Three lower bounds compared for an octic potential in two dimensions

A particle in two dimensions has H = −∇² + V with V = r⁸ − r⁶/4 − 4r² (ħ²/2m = 1). E₀ is its lowest energy. Bound E₀ by a solvable potential, by a factorization and by Temple's inequality.

Bounds are rounded outwards (lower ones down, upper ones up), and energy variances are rounded up. Gaps, percentages and ratios of misses come from the rounded numbers as printed.

The ground state has no node, so work among radial states. Here ∇²ψ = ψ″ + ψ′/r, with weight r.

The harmonic potential V₀ = r² has levels eₙ = 4n + 2. Since
  V − V₀ + 14/3 = r⁸ − r⁶/4 − 5r² + 14/3 = r²(r² − 1)²(r² + 7/4) + (5/2)(r² − 27/20)² + 53/480 ≥ 0
min–max gives E₀ ≥ 2 − 14/3 = −8/3.

For real W(r), integrating ‖ψ′ + Wψ‖² by parts gives H = A†A + U, with A = d/dr + W and U = V + div W − W², where div W = W′ + W/r (it is enough to treat ψ that vanish near r = 0). As A†A ≥ 0, E₀ ≥ inf U, and a number lies under U if the difference can be written with no negative term. With W = ar³, U = r⁸ − (a² + 1/4)r⁶ + (4a − 4)r², and inf U is largest near a = 1.13. For W = 4r³/3,
  div W = 16r²/3 and W² = 16r⁶/9
  U = r⁸ − 73r⁶/36 + 4r²/3
  U = r⁴(r² − 3/2)² + (35/36)r²(r² − 81/70)² + 53r²/1680 ≥ 0
so E₀ ≥ 0.

Let E₁ be the next level in this sector. The harmonic potential V₀ = 4r² has levels eₙ = 2(4n + 2). Since
  V − V₀ + 664/81 = r⁸ − r⁶/4 − 8r² + 664/81 = (r² − 4/3)²(r⁴ + 29r²/12 + 83/18) + r⁴/18 ≥ 0
min–max gives E₁ ≥ 12 − 664/81 = 308/81 > 11/3. If E₁ ≥ ρ, then (H − E₀)(H − ρ) ≥ 0, so a state of mean energy η < ρ and variance σ² gives Temple's bounds η − σ²/(ρ − η) ≤ E₀ ≤ η.

For ψ = (1 + 2r²)φ with φ = e^(−2r²), (H − 1)ψ = (2r¹⁰ + r⁸/2 − r⁶/4 − 40r⁴ + 26r² − 1)φ. Averaging over the normalized φ², ⟨rⁿ⁺²⟩/⟨rⁿ⟩ = (n + 2)/8, so ⟨r²⟩ = 1/4, ⟨r⁴⟩ = 1/8, ⟨r⁶⟩ = 3/32, ⟨r⁸⟩ = 3/32, ⟨r¹⁰⟩ = 15/128, ⟨r¹²⟩ = 45/256, ⟨r¹⁴⟩ = 315/1024, ⟨r¹⁶⟩ = 315/512, ⟨r¹⁸⟩ = 2835/2048 and ⟨r²⁰⟩ = 14175/4096. Then
  ‖ψ‖² = ⟨4r⁴ + 4r² + 1⟩ = 1/2 + 1 + 1 = 5/2
  (ψ, (H − 1)ψ) = ⟨4r¹² + 3r¹⁰ − 321r⁶/4 + 12r⁴ + 24r² − 1⟩ = 45/64 + 45/128 − 963/128 + 3/2 + 6 − 1 = 1/32
  ‖(H − 1)ψ‖² = ⟨4r²⁰ + 2r¹⁸ − 3r¹⁶/4 − 641r¹⁴/4 + 1025r¹²/16 + 42r¹⁰ + 1586r⁸ − 4159r⁶/2 + 756r⁴ − 52r² + 1⟩ = 14175/1024 + 2835/1024 − 945/2048 − 201915/4096 + 46125/4096 + 315/64 + 2379/16 − 12477/64 + 189/2 − 13 + 1 = 9867/512
so η = 1 + (1/32)/(5/2) = 81/80 and σ² = (9867/512)/(5/2) − (1/80)² < 7.71. Thus E₀ ≥ 81/80 − 7.71/(11/3 − 81/80) > −1.90.

So 0.00 ≤ E₀ ≤ 1.02, a gap of 27% of the zero-point energy (3.73). Numerically (uncertified) E₀ ≈ 0.457. On the same scale the lower bounds −2.67, 0.00 and −1.90 miss it by 84%, 12% and 63%, and the upper by 15%. Here the factorization comes 2.357/0.457 ≈ 5.2 times closer than Temple's inequality.